Josephson array at offset charge 1/2 on the kagome lattice: moment bootstrap

On the infinite kagome lattice (corner-sharing triangles), each site has a phase θ and an integer charge n = −i∂/∂θ. A site has 4 neighbours. With ν = n − 1/2 and θ_ij = θ_i − θ_j,
H = ½ Σ ν_i² − (1/3) Σ_⟨ij⟩ cos θ_ij.
Bound the ground-state energy per site, e.

Bounds and proved ranges are rounded outwards (lower ends down, upper ends up). Gaps come from the rounded bounds.

A first lower bound is an uncertainty relation. Let C + iS = (1/3) Σ_j exp i(θ − θ_j) around a site, so that C² + S² ≤ 16/9. For A = ν − i(1/2)S, A†A ≥ 0 reads ν² ≥ ½C − ¼S². A site's energy is at least ½ν² − ½C ≥ (1/8)C² − ¼C − 2/9, so e ≥ −25/72. Using instead ν² ≥ 1/4 and C ≤ 4/3 gives −13/24.

Trial states give the upper bounds −0.1515 from a mean-field product with ⟨n⟩ = 0.50 and |⟨exp iθ⟩| = 0.73; −0.1605 from a product of clusters of 3 sites.

The bootstrap works with the moments of a large periodic lattice's ground state, which stays a ground state when averaged over the space group, complex conjugation, the global phase and (θ, ν) → (−θ, −ν). Let 1 be a neighbour of site 0, with a prime for another such neighbour, and average over the choices. Products are Weyl-ordered. Then
e = ½⟨ν²⟩ − (2/3)⟨cos(θ₀ − θ₁)⟩.
Minimizing this under constraints that the ground state obeys gives a lower bound. For any operators O, the matrix ⟨O†O′⟩ is positive (positivity), and ⟨[H, O]⟩ = 0 (stationarity). As no O can lower the energy, the matrix G(O, O′) = ½⟨O†[H, O′] + O′†[H, O]⟩ is positive too (stability). For example,
⟨[H, ν₀ exp i(θ₀ − θ₁)]⟩ = −1/6 − ½⟨cos(θ₁ − θ₁′)⟩ − ⟨ν₀ν₁ cos(θ₀ − θ₁)⟩ + ⟨ν₀² cos(θ₀ − θ₁)⟩ + (1/6)⟨cos(2θ₀ − 2θ₁)⟩ + ½⟨cos(2θ₀ − θ₁ − θ₁′)⟩ = 0
G(ν, ν) = (2/3)⟨cos(θ₀ − θ₁)⟩
G(exp(iθ), exp(iθ)) = 1/2
G(ν exp(iθ), ν exp(iθ)) = 1/8 + (3/2)⟨ν²⟩ + (2/3)⟨cos(θ₀ − θ₁)⟩
G(exp(iθ), ν exp(iθ)) = 1/4 + ⟨ν²⟩

The first rung is positivity for the operators 1, ν₀, and ν_j and exp ±iθ_0j for the 4 neighbours j of site 0. Later rungs add stationarity and stability, which grow with the moments in use, and these groups of operators (not counting any that the first rung has):
phases (27 operators): exp iθ within three steps
far (28 operators): ν and exp iθ_ij on bonds with an end within one step
two-step (28 operators): exp iθ_ik for two-step paths ijk that contain site 0
doubles (44 operators): exp 2iθ_ij on bonds at site 0, and exp ±i(θ_ji + θ_jk) for paths ijk that contain site 0
kicks (26 operators): exp iθ_i times 1, ν_i, ν_j or exp iθ_ij on the same bonds
currents (16 operators): ν_i exp ±iθ_ij there
integers: ⟨O†N(N − 1)O′⟩ is positive for phase factors O, as N = n₀ or n₀ + n_j is a whole number
Each dual certificate is checked in interval arithmetic. Its residual is controlled by a priori bounds from ⟨ν²⟩ ≤ 1.6, which holds because e is at most the energy of n = 0.

Each row keeps the earlier constraints. Where there was a choice, the first column shows the gap that each candidate would leave, and the best was taken. Gaps to −0.1605 are relative to the best trial state's gain over the state n = 0, which is 1/8 + 0.1605 = 0.2855.
gap if added | added | moments | largest matrix | e ≥ | gap | seconds (other candidates excluded)
– | first rung | 11 | 14 | −0.2779 | 41% | 0.01
phases 41%, far 36%, two-step 34%, doubles 26%, kicks 24%, currents 24%, integers 41%, stationarity 41%, stability 41% | kicks | 33 | 26 | −0.2296 | 24% | 0.03
phases 21%, far 21%, two-step 23%, doubles 24%, currents 24%, integers 24%, stationarity 24%, stability 24% | phases | 75 | 48 | −0.2206 | 21% | 0.05
far 21%, two-step 21%, doubles 21%, currents 21%, integers 21%, stationarity 21%, stability 21% | doubles | 164 | 58 | −0.2194 | 21% | 0.1
far 20%, two-step 20%, currents 17%, integers 20%, stationarity 20%, stability 19% | currents | 175 | 74 | −0.2085 | 17% | 0.2
far 16%, two-step 16%, integers 15%, stationarity 17%, stability 16% | integers | 200 | 74 | −0.2041 | 15% | 0.2
far 14%, two-step 14%, stationarity 15%, stability 14% | two-step | 385 | 102 | −0.1998 | 14% | 0.3
far 13%, stationarity 13%, stability 14% | far | 470 | 126 | −0.1986 | 13% | 0.8
stationarity 13%, stability 13% | stability | 834 | 126 | −0.1962 | 13% | 3
– | stationarity | 834 | 126 | −0.1956 | 12% | 3
The last rung has 79 stationarity equations. Its gap is 15% without currents, 14% without doubles, 13% without integers, 13% without far, 13% without stability, 13% without two-step, 13% without stationarity and still 12% without kicks or without phases.

Some optimal moments of the first and last rungs follow. They are uncertified, and quantities at an optimum use their unrounded values. Extremizing a moment on the last rung, with the energy held below the best trial state's, proves a range for it. A dash marks a first-rung moment that isn't in e.
moment | first rung | last rung | proved range
⟨ν²⟩ | 0.27 | 0.40 | 0.34 to 0.52
⟨cos(θ₀ − θ₁)⟩ | 0.62 | 0.59 | 0.49 to 0.64
⟨ν₀ν₁⟩ | – | −0.07 | −0.12 to 0.02
⟨cos(2θ₀ − 2θ₁)⟩ | – | 0.12 | 0.04 to 0.17
At the last optimum, G(exp(iθ), ν exp(iθ))² ≤ G(exp(iθ), exp(iθ)) G(ν exp(iθ), ν exp(iθ)) reads 0.652² ≤ 0.500 × 1.12. In all, −0.1956 ≤ e ≤ −0.1605. Fitted to the last rung's moments, the operator A ≈ ν₀ − 0.34i Σ_j sin θ_0j + 0.057i Σ_j sin 2θ_0j has ⟨A†A⟩ = 0.024 before rounding, against 0.40 for its first term alone, so its square is a nearly tight constraint.

With kicks, phases, doubles, currents and integers added, at other Josephson couplings:
factor | e ≥ | trial state's e | ⟨ν²⟩
1/4 | 0.061 | 0.074 | 0.249 to 0.327
1/2 | −0.018 | 0.007 | 0.25 to 0.44
2 | −0.642 | −0.595 | 0.37 to 0.93
4 | −1.652 | −1.578 | 0.59 to 1.42